Bazley's bounds for Hooke's atom

Two electrons in ℝ³ have H = ½(p₁² + p₂² + r₁² + r₂²) + V in oscillator units, with V = 2/r at distance r. In atomic units that is ω = 1/4. E is the second level with relative angular momentum 3 (a triplet) and an unexcited centre of mass.

Bounds are rounded outwards (lower ones down, upper ones up). Gaps and other percentages come from the printed numbers.

Write the state as f(r) times the free r³ exp(−r²/4). On f, H = 6 + K + V, and means ⟨…⟩ have the weight r⁸ exp(−r²/2). Here Krᵏ = k rᵏ − k(k + 7) rᵏ⁻², so Kr² = −18 + 2r² and Kr⁴ = −44r² + 4r⁴. ⟨Krᵏ⟩ = 0 and ⟨r⟩ = μ = (128/35)√(2/π) ≈ 2.917978 give ⟨r⁻¹⟩ = (1/8)μ, ⟨r²⟩ = 9, ⟨r³⟩ = 10μ, ⟨r⁴⟩ = 99, ⟨r⁵⟩ = 120μ, ⟨r⁶⟩ = 1287, ⟨r⁷⟩ = 1680μ, ⟨r⁸⟩ = 19305 and ⟨r⁹⟩ = 26880μ.

K has eigenfunctions f₀ = 1, f₁ = 1 − (1/9)r² and f₂ = 1 − (2/9)r² + (1/99)r⁴, at 0, 2 and 4, and ⟨f₁²⟩ = ⟨1 − (2/9)r² + (1/81)r⁴⟩ = 1 − 2 + 11/9 = 2/9 and ⟨f₂²⟩ = ⟨1 − (4/9)r² + (62/891)r⁴ − (4/891)r⁶ + (1/9801)r⁸⟩ = 1 − 4 + 62/9 − 52/9 + 65/33 = 8/99. If P projects on the first n, Schwarz's inequality gives Bazley's V ≥ P(PV⁻¹P)⁻¹P. K plus this smaller operator is an n × n matrix with all other levels untouched, so its levels are lower bounds. V⁻¹ = r/2 needs
⟨f₀|r|f₀⟩ = ⟨r⟩ = μ
⟨f₀|r|f₁⟩ = ⟨r − (1/9)r³⟩ = μ − (10/9)μ = −(1/9)μ
⟨f₁|r|f₁⟩ = ⟨r − (2/9)r³ + (1/81)r⁵⟩ = μ − (20/9)μ + (40/27)μ = (7/27)μ
⟨f₀|r|f₂⟩ = ⟨r − (2/9)r³ + (1/99)r⁵⟩ = μ − (20/9)μ + (40/33)μ = −(1/99)μ
⟨f₁|r|f₂⟩ = ⟨r − (1/3)r³ + (31/891)r⁵ − (1/891)r⁷⟩ = μ − (10/3)μ + (1240/297)μ − (560/297)μ = −(13/297)μ
⟨f₂|r|f₂⟩ = ⟨r − (4/9)r³ + (62/891)r⁵ − (4/891)r⁷ + (1/9801)r⁹⟩ = μ − (40/9)μ + (2480/297)μ − (2240/297)μ + (8960/3267)μ = (347/3267)μ.
Normalized, V⁻¹ ≈ [[1.459, −0.3439, −0.05184], [−0.3439, 1.702, −0.4766], [−0.05184, −0.4766, 1.918]], which is inverted before rounding.
For n = 2, inverting and adding K gives [[0.7197, 0.1454], [0.1454, 2.6169]], with second eigenvalue 1.6683 + √(0.9486² + 0.1454²) ≈ 2.628 < 4, so E − 6 ≥ 2.627.
For n = 3, inverting and adding K gives [[0.726, 0.164, 0.060], [0.164, 2.668, 0.170], [0.060, 0.170, 4.565]], with second eigenvalue 2.666 < 6, so E − 6 ≥ 2.665.

From above, ⟨1/r − (1/9)r⟩ = (1/8)μ − (1/9)μ = (1/72)μ and ⟨1/r − (2/9)r + (1/81)r³⟩ = (1/8)μ − (2/9)μ + (10/81)μ = (17/648)μ give the Ritz matrix [[0.729, 0.172], [0.172, 2.689]], with second eigenvalue 1.709 + √(0.98² + 0.172²) ≈ 2.704. Here are the bounds on E − 6, with gaps relative to V's shift of this level, about 0.677.
n | lower | upper | gap
2 | 2.627 | 2.704 | 11%
3 | 2.665 | 2.680 | 2.2%
4 | 2.6728 | 2.6777 | 0.72%
8 | 2.67661 | 2.67700 | 0.058%
16 | 2.676941 | 2.676972 | 0.0046%
32 | 2.6769676 | 2.6769698 | 0.00032%
The last step divides the gap by 0.0046/0.00032 ≈ 14 ≈ 2^3.8, and 93% of the rest is the lower bound's, measured from the middle of the final enclosure. Even functions miss the cusp f′(0)/f(0) = 1/4. Inner projections and Rayleigh–Ritz on 6 powers of r, odd ones included (20 ms), give 2.6769696545 ≤ E − 6 ≤ 2.6769696569. Altogether 8.6769696545 ≤ E ≤ 8.6769696569.